Random isotopes in a harmonic face-centred cubic lattice: the zero-point energy

Atoms of mass 1 on the infinite face-centred cubic lattice have one displacement x each. A site has 12 neighbours. A bond costs ½K(x_i − x_j)², with K = 1, and each site has a tether 2x². Independently, with probability 3/4, each atom has its mass multiplied by 4.
Bound the quantum ground-state energy per atom, e, with ħ = 1.

Bounds and ranges, including those in percent, are rounded outwards (lower ends down, upper ends up). Gaps and other percentages come from the printed bounds.

Let ξ = 1 or 1/4 be the factor on an atom's inverse mass, so that ξ_k = ⟨ξᵏ⟩ = 7/16, 19/64, 67/256, 259/1024. With D the force-constant matrix in mass-weighted coordinates, e = ½ tr √D per atom. This is 1.985740 to 1.985741 if every ξ = 1, and 0.992870 to 0.992871 if every ξ = 1/4. It is jointly concave in the ξ's and, as a trace norm, jointly convex in their square roots. By Jensen's inequality, the uniform crystal with ξ = 7/16 gives e ≤ 1.3135, and that with ξ = 25/64 = ⟨√ξ⟩² gives e ≥ 1.2410. The latter is also the energy of two pure domains, up to rounding.

At most μ₀ = 1 mode per atom can have ω > 0. The moments μ_k = tr Dᵏ per atom are sums over closed walks on the atoms. Staying has the weight 16/m, and stepping along a bond −K/m. Using one atom j times brings a factor ξ_j:
μ₁ = 16ξ₁ = 7
μ₂ = 256ξ₂ + 12ξ₁² = 5011/64
μ₃ = 4096ξ₃ + 576ξ₁ξ₂ − 48ξ₁³ = 292555/256
μ₄ = 65536ξ₄ + 12288ξ₁ξ₃ + 6156ξ₂² − 2808ξ₁²ξ₂ + 264ξ₁⁴ ≈ 18375.67

Now 2e sums ω over the modes, and μ_k sums ω²ᵏ. By Hölder's inequality, e ≤ ½√(μ₀μ₁) ≤ 1.3229 and e ≥ ½√(μ₁³/μ₂) ≥ 1.0465. Polynomials that are nonnegative for ω ≥ 0 and have no odd power beyond ω, summed over the modes, do better:
(ω − 2)²(ω − 4)²(ω² + 12ω + 44) = ω⁶ − 48ω⁴ + 1200ω² − 3456ω + 2816 ≥ 0, so 6912e ≤ 2816μ₀ + 1200μ₁ − 48μ₂ + μ₃, or e ≤ 1.2443.
ω(ω − 2)²(ω − 4)²(11ω³ + 132ω² + 556ω + 864) = 11ω⁸ − 456ω⁶ + 6576ω⁴ − 47360ω² + 55296ω ≥ 0, so 110592e ≥ 47360μ₁ − 6576μ₂ + 456μ₃ − 11μ₄, or e ≥ 1.2263.

Such polynomials with n double roots need the moments up to μ_2n, and the best roots are Gauss nodes. The moments are exact, from an expansion in the fluctuations of ξ with the listed number of terms.
n | μ_2n/μ_(2n−1) | terms | e ≥ | e ≤ | gap/upper bound | seconds from n − 1 to n
2 | 16.1 | 1392 | 1.2285 | 1.2443 | 1.3% | 0.004
3 | 16.8 | 20820 | 1.2375 | 1.2424 | 0.39% | 0.02
4 | 17.1 | 284222 | 1.24057 | 1.24166 | 0.088% | 0.4
5 | 17.2 | 3746642 | 1.241329 | 1.241602 | 0.022% | 8
In all, 1.241329 ≤ e ≤ 1.241602.

The random mixture lies 0.01% to 0.05% above two pure domains, so zero-point motion strictly favours demixing. At other probabilities, with n = 4 or the domains for the lower bound:
probability | μ₁ | μ₂ | e ≥ | e ≤ | excess over domains
0.1 | 14.8 | 242.2675 | 1.886453 (domains) | 1.886726 | at most 0.015%
0.25 | 13 | 203.92 | 1.73752 (domains) | 1.73810 | at most 0.034%
0.5 | 10 | 140.6875 | 1.48930 (domains) | 1.49009 | at most 0.053%
0.9 | 5.2 | 41.2675 | 1.09215 (domains) | 1.09247 | at most 0.029%